Closed-form bounds for a 12-site piece of the square lattice in the Hubbard model

The sites, with one orbital each, lie on a square grid:

     1   2
 3   4   5   6
 7   8   9  10
    11  12

The 16 nearest-neighbour bonds are 1–2, 3–4–5–6, 7–8–9–10, 11–12, 1–4, 2–5, 3–7, 4–8, 5–9, 6–10, 8–11 and 9–12. The Hamiltonian is H = −t Σ hᵢⱼ + U Σ nᵢ↑nᵢ↓, where hᵢⱼ = Σσ (c†ᵢσ cⱼσ + h.c.) hops along a bond. Here t = 1 and U = 8, so energies are in units of t.

We bracket E₀, the lowest energy of this finite lattice model with 12 electrons, from the bond graph and its spectrum. Working figures are rounded, while bounds come from interval arithmetic.

Bounds are rounded outwards (lower ones down, upper ones up), and working figures to the nearest. Gaps and percentages come from the printed bounds, and a percentage after “at least” is rounded down.

The graph is bipartite, with the six sites 1, 3, 5, 8, 10 and 12 on one sublattice and six on the other, so by Lieb's theorem the ground state has spin 0. Its adjacency matrix A has four zero eigenvalues, and the others are ±x, where y = x² solves y⁴ − 16y³ + 78y² − 144y + 81 = 0. So x = 3, 1.73205 (twice) and 1. Dropping the repulsion gives E₀ ≥ −2Σx ≥ −14.929.

At half filling the repulsion equals 4Σ(nᵢ − 1)². Give each site all of its repulsion and half of each hop. Its d neighbours act as one orbital with hopping √d/2, so that star's lowest energy is 2 − √(4 + d). With eight of degree 2 and four of degree 4, E₀ ≥ −8×0.4495 − 4×0.8285 = −6.9100.

Langer and Mattis's bound splits H − 24 by spin, into two copies of Tσ + 2Σsᵢ(nᵢσ − ½), where Tσ is one spin's hopping and sᵢ = 2nᵢ,−σ − 1 = ±1 is conserved. With s the diagonal matrix of those signs, each is at least −½tr√(A² + 4 − 2(As + sA)). Changing sign on one sublattice reverses only the last term, so by concavity it can be dropped:
E₀ ≥ 24 − tr√(A² + 4) ≈ 24 − 2(3.6056 + 2×2.6458 + 2.2361) − 4×2 = −6.2666, and the certified bound is E₀ ≥ −6.267.

For upper bounds, let the two spins fill the negative levels of −A with opposite staggered potentials ±Δ. At Δ = 3.7, with ω = √(x² + Δ²), each eigenvalue ±x contributes −x²/ω to the hopping energy and Δ/ω to the total staggered moment.

x | eigenvalues | ω | x²/ω | Δ/ω
3.00000 | 2 | 4.76340 | 1.88941 | 0.77676
1.73205 | 4 | 4.08534 | 0.73433 | 0.90568
1.00000 | 2 | 3.83275 | 0.26091 | 0.96536
0.00000 | 4 | 3.70000 | 0.00000 | 1.00000

The hopping energy is −7.23796, and the moment per site is m = 0.925580. Each site's double occupancy is (1 − mᵢ²)/4, and uneven moments only lower the total, so this spin-density wave's repulsion is at most 24(1 − m²) ≈ 3.43924, and E₀ ≤ −3.798. A self-consistent unrestricted determinant reaches −3.811, with |n↑ − n↓| = 0.94 (1, 2, 3, 6, 7, 10, 11, 12) and 0.89 (4, 5, 8, 9) on the sites in brackets.

A product of singlets puts the two-electron ground state on 1–4, 2–5, 3–7, 6–10, 8–11 and 9–12 (4 − √20 = −0.4721 each). The other 10 bonds average to zero, so E₀ ≤ −2.832.

With the unrestricted determinant, −6.267 ≤ E₀ ≤ −3.811, a gap of 64% of that state's binding energy from separate sites. A Lanczos vector over 853,776 determinants reaches −4.687, so at least 35% of that gap is on the upper side. Redoing the closed-form constructions at other U gives:

U | E₀ ≥ | ≤ spin-density wave | ≤ product of singlets | gap to the best of these
0.5 | −13.967 | −13.614 | −10.593 | 2.6%
1 | −13.083 | −12.347 | −9.369 | 6.0%
2 | −11.530 | −10.034 | −7.416 | 15%
4 | −9.153 | −6.731 | −4.970 | 36%
16 | −3.682 | −1.972 | −1.477 | 87%